A donor in a parabolic well

The confinement has ω_z = 0.5. In effective atomic units and without spin, H = ½p² + 0.125z² − 1/r. Enclose E, the second level with L_z = m = 0 and odd parity under z → −z, in the 3D continuum.

Bounds, including intermediate ones, are rounded outwards (lower ones down, upper ones up). Gaps and percentages come from the printed numbers.

Expanded, H = H₀ − 1/r with H₀ = ½p² + 0.125z². Its spectrum in the sector starts at E₀ = 1.5·0.5 = 0.75.

Dropping the harmonic terms leaves the Coulomb level n = 3, so E ≥ −1/18. Giving 0.17p² to the attraction puts its level n = 3 at −(1/18)/0.34. Then H₀ − 0.17p² starts at 0.75·√0.66 ≥ 0.6093. Together, E ≥ 0.4459.

To prove E ≥ ε, show that H − ε has at most one negative eigenvalue. For a share t of the kinetic energy, write H − ε = [t(p² + λ²)/2 − 1/r] + W. The bracket is diagonal in the Sturmians, which are Coulomb functions with the common exponent λ and ⟨1/r⟩ = 1. Its entries are tλn − 1, with n = radial nodes + ℓ + 1, so only the first few are negative. If W ≥ 0, then W ≥ WP(PWP)⁻¹PW for any projector P (Aronszajn), and with P on a few Sturmians that leaves a finite matrix. For one function φ, with w = ⟨s, Wφ⟩ on each Sturmian s, the determinant changes sign, so that one negative eigenvalue is lifted, if ⟨φ, Wφ⟩ + Σw²/(tλn − 1) < 0. Sturmians left out of a table have w = 0.

Take t = 0.18, λ = 1.5 and ε = 0.47. Then H₀ − 0.09p² starts at 0.75·√0.82 ≥ 0.67915. That is at least ε + tλ²/2 = 0.6725, so W ≥ 0. For the single Sturmian φ with nℓ = 3p,
  Wφ = [3.69/r − 1.595 + 0.125z²]φ.
The table has each operator's element between s and φ at λ = 1. By scaling, w is their sum with the weights −1.595/1.5 ≈ −1.0633 and 0.125/1.5³ ≈ 0.037037, plus 3.69 for s = φ.
s (nℓ) | overlap | z² | w | tλn − 1 | w²/(tλn − 1)
2p | −1 | −27/2 | 0.5633 | −0.46 | −0.6898
3p | 3 | 36 | 1.833 | −0.19 | −17.68
4p | −√10/2 | −27√10/2 | 0.1001 | 0.08 | 0.1253
4f | 0 | −6√10 | −0.7027 | 0.08 | 6.172
5p | 0 | 54√5/5 | 0.8944 | 0.35 | 2.286
5f | 0 | 42√5/5 | 0.6957 | 0.35 | 1.383
6p | 0 | −9√35/10 | −0.1972 | 0.62 | 0.06272
6f | 0 | −9√10/5 | −0.2108 | 0.62 | 0.07167
The last column and ⟨φ, Wφ⟩ = 1.833 add up to −6.4 < 0. That lifts one of the two negative eigenvalues, so E ≥ 0.47.

Now P takes all Sturmians with n ≤ N. The upper bound is Rayleigh–Ritz's in the same shells, with its own λ, and both are checked in interval arithmetic.
N | functions | λ | t | lower | upper | gap/binding | seconds, given λ
3 | 2 | 1.2 | 0.21 | 0.51 | 1.56 | 9.6 | 0.009
4 | 4 | 1.5 | 0.14 | 0.53 | 1.03 | 4.6 | 0.01
6 | 9 | 1.5 | 0.11 | 0.583 | 0.80 | 2.0 | 0.01
8 | 16 | 1.2 | 0.123 | 0.613 | 0.715 | 0.94 | 0.03
11 | 30 | 1.2 | 0.113 | 0.624 | 0.678 | 0.50 | 0.04
15 | 56 | 1.5 | 0.078 | 0.6310 | 0.652 | 0.19 | 0.03
21 | 110 | 2 | 0.047 | 0.6373 | 0.6428 | 0.050 | 0.05
29 | 210 | 2 | 0.046 | 0.64048 | 0.64115 | 0.0061 | 0.1
41 | 420 | 2 | 0.0458 | 0.640966 | 0.6409946 | 2.6e-4 | 0.9
52 | 676 | 2.5 | 0.031 | 0.6409903 | 0.6409914 | 1.0e-5 | 1
The binding energy obeys 0.1090086 ≤ E₀ − E ≤ 0.1090097, and relative gaps use its lower end. The earlier lower bounds fall short of the best upper one by 639% (free atom), 179% (shared kinetic energy) and 157% (one-function projection). For a host like InAs (mass 0.023, permittivity 15) the energy unit is 2.78 meV, so this level lies about 0.303 meV below E₀.

Keeping only the lowest angular momenta, at N = 29 and the same λ, with t searched afresh:
max ℓ | its weight in ψ at N = 52 (uncertified) | lower | upper
1 | 0.1606 | 0.48 | 1.31
3 | 0.2836 | 0.564 | 0.93
5 | 0.2536 | 0.607 | 0.78
7 | 0.1526 | 0.619 | 0.708
9 | 0.0789 | 0.623 | 0.677

The best Ritz function's moments (uncertified) are ⟨1/r⟩ ≈ 0.184, ⟨x² + y²⟩ ≈ 53.6 and ⟨z²⟩ ≈ 2.93.

Other levels, bounded the same way:
sector | level | lower | upper | level − E ≥ | ≤
m = 0, even in z | 1 | −0.41156 | −0.41155 | −1.05256 | −1.05254
m = 1, even in z | 1 | 0.06633 | 0.06634 | −0.57467 | −0.57465
m = 1, odd in z | 1 | 0.59893 | 0.59895 | −0.04207 | −0.04204
m = 0, odd in z | 1 | 0.39816 | 0.39817 | −0.24284 | −0.24282

Varying a factor on the confining frequencies:
factor | E₀ | binding at least | at most
0.3 | 0.225 | 0.08953 | 0.08954
0.7 | 0.525 | 0.10297 | 0.10298
1 | 0.75 | 0.10900 | 0.10901
1.4 | 1.05 | 0.11478 | 0.11494